When does the well e^(−r) − e^(−8r) first bind in the s wave? Pointwise and averaged bounds

Take H = −∇² − g v(r) (ħ = 1, mass ½) in the continuum in three dimensions, with v(r) = e^(−r) − e^(−8r). Bound states with ℓ = 0 appear at g = g₁, g₂, …. Write the radial function at zero energy as f/r, and bound g₁ by iterating from f₀ = 1 − e^(−2r). Compare the start 1 − e^(−3r), and the case of v multiplied by e^(−r).

Bounds are rounded outwards (lower ones down, upper ones up), and Temple's parameter ρ is rounded down. Errors and gaps come from the printed numbers.

Let h = Gf be the bounded solution of −h″ = v f with h(0) = 0. G has a positive kernel and eigenvalues 1/gⱼ, so g₁ lies between the extremes of f/Gf for any positive f (Collatz–Wielandt). Put fₙ₊₁ = Gfₙ.

v f₀ = e^(−r) − e^(−3r) − e^(−8r) + e^(−10r)
f₁ = 12719/14400 − e^(−r) + e^(−3r)/9 + e^(−8r)/64 − e^(−10r)/100
f₀/f₁ has its minimum 1/(12719/14400) = 14400/12719 ≈ 1.1322 at r = ∞, and has its maximum, from the slopes, 2/(77/120) = 240/77 ≈ 3.1169 at r = 0. Indeed f₀ − (14400/12719)f₁ = z(1 − z)(14400 + 1681z + 81z² + 81z³ + 81z⁴ + 81z⁵ + 81z⁶ − 144z⁷ − 144z⁸)/12719 ≥ 0, with z = e^(−r).
v f₁ = 12719e^(−r)/14400 − e^(−2r) + e^(−4r)/9 − 12719e^(−8r)/14400 + 65e^(−9r)/64 − 109e^(−11r)/900 − e^(−16r)/64 + e^(−18r)/100
f₂ = 56908943/89210880 − 12719e^(−r)/14400 + e^(−2r)/4 − e^(−4r)/144 + 12719e^(−8r)/921600 − 65e^(−9r)/5184 + 109e^(−11r)/108900 + e^(−16r)/16384 − e^(−18r)/32400
f₁/f₂ has its minimum (12719/14400)/(56908943/89210880) = 56283392/40649245 ≈ 1.3846 at r = ∞, and has its maximum, from the slopes, (77/120)/(203791/506880) = 46464/29113 ≈ 1.5960 at r = 0. Then f₃ and f₄ are found in the same way, but not written out.

G is symmetric, so aᵢ₊ⱼ = ∫₀^∞ v fᵢ fⱼ dr depends only on i + j, and each aₖ/aₖ₊₁ is a Rayleigh quotient above g₁.
a₀ = 1 − 2/3 + 1/5 − 1/8 + 1/5 − 1/12 = 21/40 = 0.525
a₁ ≈ 0.34479112, a₀/a₁ = 37065600/24342647 ≈ 1.522661
a₂ ≈ 0.23526758, a₁/a₂ ≈ 1.465528
a₃ ≈ 0.16162792, a₂/a₃ ≈ 1.455612
a₄ ≈ 0.11117536, a₃/a₄ ≈ 1.453811

Temple's inequality needs a number ρ ≤ g₂. Here Tr G = ∫ r v dr = 63/64 ≈ 0.98438, so g₁ ≤ a₁/a₂ ≤ 1.466 gives g₂ ≥ 1/(63/64 − 1/1.466) ≥ 3.3. With ρ = 3.3, g₁ ≥ (ρaₖ₊₁ − aₖ)/(ρaₖ₊₂ − aₖ₊₁) if the numerator is positive, and k = 0 gives about 0.612811/0.431592. The row for fₙ gives the extremes of fₙ₋₁/fₙ, and then Temple's lower and Rayleigh's upper bound from the unrounded moments up to a₂ₙ, each pair with its relative gap.

iterate | least ratio | greatest | gap/g₁ | Temple | Rayleigh | gap/g₁
f₁ | 1.13 | 3.12 | 137% | 1.419 | 1.466 | 3.2%
f₂ | 1.384 | 1.60 | 15% | 1.4523 | 1.45382 | 0.10%
f₃ | 1.439 | 1.476 | 2.5% | 1.453367 | 1.453416 | 0.0034%
f₄ | 1.4507 | 1.4574 | 0.46% | 1.4534003 | 1.45340209 | 0.00012%

A validated node count gives 1.453401589 < g₁ < 1.453401590, and g₂ ≈ 7.780. Measured from the middle of that interval, the last step divided the least ratio's error by 5.3 and Rayleigh's by 29. Knowing g₂ ≥ 7.77 would raise Temple's bound at f₂ to 1.4533959, and cut its error from 0.076% to 0.00039%.

Starting instead from f₀ = 1 − e^(−3r):
v f₀ = e^(−r) − e^(−4r) − e^(−8r) + e^(−11r)
f₁ = 7203/7744 − e^(−r) + e^(−4r)/16 + e^(−8r)/64 − e^(−11r)/121
f₀/f₁ has its minimum 1/(7203/7744) = 7744/7203 ≈ 1.0751 at r = ∞, and has its maximum, from the slopes, 3/(63/88) = 88/21 ≈ 4.1905 at r = 0. Indeed f₀ − (7744/7203)f₁ = z(1 − z)(7744 + 7744z + 541z² + 57z³ + 57z⁴ + 57z⁵ + 57z⁶ − 64z⁷ − 64z⁸ − 64z⁹)/7203 ≥ 0, with z = e^(−r). Then f₂ is found in the same way, but not written out.
a₀ = 1 − 1/2 + 1/7 − 1/8 + 2/11 − 1/14 = 387/616 ≈ 0.6282468
a₁ ≈ 0.3975203, a₀/a₁ ≈ 1.580414
a₂ ≈ 0.2695762, a₁/a₂ ≈ 1.474612
So a₁/a₂ gives g₁ ≤ 1.475, an error of 1.5% instead of 0.87%, and f₁/f₂ lies between 1.367 and 1.66, a gap of 20% instead of 15%.

For v multiplied by e^(−r), from f₀ = 1 − e^(−2r):
v f₀ = e^(−2r) − e^(−4r) − e^(−9r) + e^(−11r)
f₁ = 28763/156816 − e^(−2r)/4 + e^(−4r)/16 + e^(−9r)/81 − e^(−11r)/121
f₀/f₁ has its minimum 1/(28763/156816) = 156816/28763 ≈ 5.4520 at r = ∞, and has its maximum, from the slopes, 2/(91/396) = 792/91 ≈ 8.7033 at r = 0. Indeed f₀ − (156816/28763)f₁ = z²(1 − z)(10441 + 10441z + 640z² + 640z³ + 640z⁴ + 640z⁵ + 640z⁶ − 1296z⁷ − 1296z⁸)/28763 ≥ 0, with z = e^(−r). Then f₂ is found in the same way, but not written out.
a₀ = 1/2 − 1/2 + 1/6 − 1/9 + 2/11 − 1/13 = 413/2574 ≈ 0.1604507
a₁ ≈ 0.026832459, a₀/a₁ ≈ 5.979723
a₂ ≈ 0.0045128702, a₁/a₂ ≈ 5.945764
a₃ ≈ 0.00075972246, a₂/a₃ ≈ 5.940156
a₄ ≈ 0.00012791714, a₃/a₄ ≈ 5.939176
Tr G = 77/324 ≈ 0.23765 and g₁ ≤ a₁/a₂ ≤ 5.946 allow ρ = 14.3. Temple's quotient at f₂ is about 0.0063511611/0.0010694926, so the moments give 5.93848 ≤ g₁ ≤ 5.93918, while f₁/f₂ lies between 5.83 and 6.15. These gaps are 0.012% and 5.4% of the node count's g₁ ≈ 5.939.